Partition function of an Ising spin glass on a wheel of 12 spokes

Spins σ = ±1 on sites a to m have H = −ΣJσσ′ over 24 bonds.
J = 1: ac, ad, ae, af, ag, ah, ai, aj, ak, am, cd, fg, hi, jk, lm
J = −1: ab, al, bc, bm, de, ef, gh, ij, kl
Bound ln Z at kT = 2.

Bounds are rounded outwards (lower ones down, upper ones up), and the gaps between them come from the printed numbers.

As a trial state, keep only the tree ab, ac, af, ai, ak, bm, cd, de, fg, hi, jk, kl. Correlations multiply along it, with t = tanh(1/2) = 0.4621, so the other bonds' J⟨σσ⟩ are: ad via c, t²; ae via cd, −t³; ag via f, t²; ah via i, t²; aj via k, t²; al via k, t²; am via b, t²; bc via a, t²; ef via dca, t⁴; gh via fai, −t⁴; ij via ak, −t³; lm via kab, −t⁴. Gibbs–Bogoliubov adds (7t² − 2t³ − t⁴)/T to 13 ln 2 + 12 ln cosh(1/2), so ln Z ≥ 11.078. Retuning the tree's correlations gives 11.413, with ac moving most, to 0.84.

If a random tree contains each bond with probability ρ, then H is the mean of tree models with couplings J/ρ, and convexity bounds ln Z from above. With the two trees
ac, ad, ag, al, bc, bm, ef, fg, hi, ij, jk, kl
ab, ae, af, ah, ai, aj, ak, am, cd, de, gh, lm
equally likely, ln Z ≤ 13 ln 2 + 12 ln cosh(1) ≤ 14.217. Over all 103,680 spanning trees, ρ is the effective resistance: 161/360 on ab, ac, ad, ae, af, ag, ah, ai, aj, ak, al, am; 199/360 on bc, bm, cd, de, ef, fg, gh, hi, ij, jk, kl, lm. That gives 14.245.

Any n sites can hold Σρ ≤ n − 1, and within that limit the best ρ evens out |J|/ρ. The densest part is the whole graph, with Σ|J| = 24 for twelve tree bonds. So ln Z ≤ 13 ln 2 + 12 ln cosh(1) ≤ 14.217, whatever the signs.

Splitting Z by the relative signs of some spins merges them into one, which feels the sum of their fields. Each line bounds one branch's ln Z with its own best ρ, after any constant ΣJσσ′/T among the merged spins.
a = e: field −b + c + g + h + i + j + k − l + m; 1/2 + 12 ln 2 + 9 ln cosh(17/18) + 2 ln cosh(1/2) ≤ 12.5873
a = −e: field −b + c + 2d + 2f + g + h + i + j + k − l + m; −1/2 + 12 ln 2 + 11 ln cosh(23/22) ≤ 12.9749
a = e = j: field −b + c + g + h + 2k − l + m; 1 + 11 ln 2 + 5 ln cosh(1) + 2 ln cosh(3/4) + 3 ln cosh(1/2) ≤ 11.671
a = e = −j: field −b + c + g + h + 2i − l + m; 11 ln 2 + 3 ln cosh(1) + 4 ln cosh(7/8) + 3 ln cosh(1/2) ≤ 10.655
a = −e = j: field −b + c + 2d + 2f + g + h + 2k − l + m; 11 ln 2 + 6 ln cosh(13/12) + 3 ln cosh(1) + ln cosh(1/2) ≤ 12.038
a = −e = −j: field −b + c + 2d + 2f + g + h + 2i − l + m; −1 + 11 ln 2 + 4 ln cosh(9/8) + 5 ln cosh(1) + ln cosh(1/2) ≤ 11.042
The table sums Z over these branches and those of further splits, giving each its own retuned tree for the lower bound. The spins are picked greedily for the upper bound, in an untimed search. Gaps are relative to ln Z − 13 ln 2, which by enumeration is 2.847.
spins merged | ln Z ≥ | ln Z ≤ | gap | time
ae | 11.542 | 13.493 | 69% | 0.1 s
aej | 11.659 | 12.877 | 43% | 0.2 s
aejm | 11.753 | 12.320 | 20% | 0.4 s
aejmg | 11.835 | 11.932 | 3.4% | 0.5 s
aejmgc | 11.854 | 11.872 | 0.63% | 0.5 s
aejmgck | 11.856 | 11.862 | 0.21% | 0.5 s
aejmgckh | 11.857 | 11.858 | 0.035% | 0.3 s

Of twelve rings of 3 bonds, ade, aef, agh, aij and alm are frustrated; of twelve rings of 4 bonds, abml, acde, aefg, afgh, aghi, ahij, aijk and aklm are frustrated. Enumeration gives the levels −16 (×4), −14 (×24), −12 (×76), −10 (×184), … and ln Z = 11.858. Bethe's choice ρ = 1 gives 11.894, which the bounds already show to be too high. At other temperatures, without branching, ln Z is bounded as follows.
T | tree ≥ | exact | reweighted ≤
8 | 9.12 | 9.20 | 9.39
4 | 9.51 | 9.77 | 10.46
1 | 17.94 | 18.23 | 24.92
1/2 | 33.45 | 33.50 | 48.70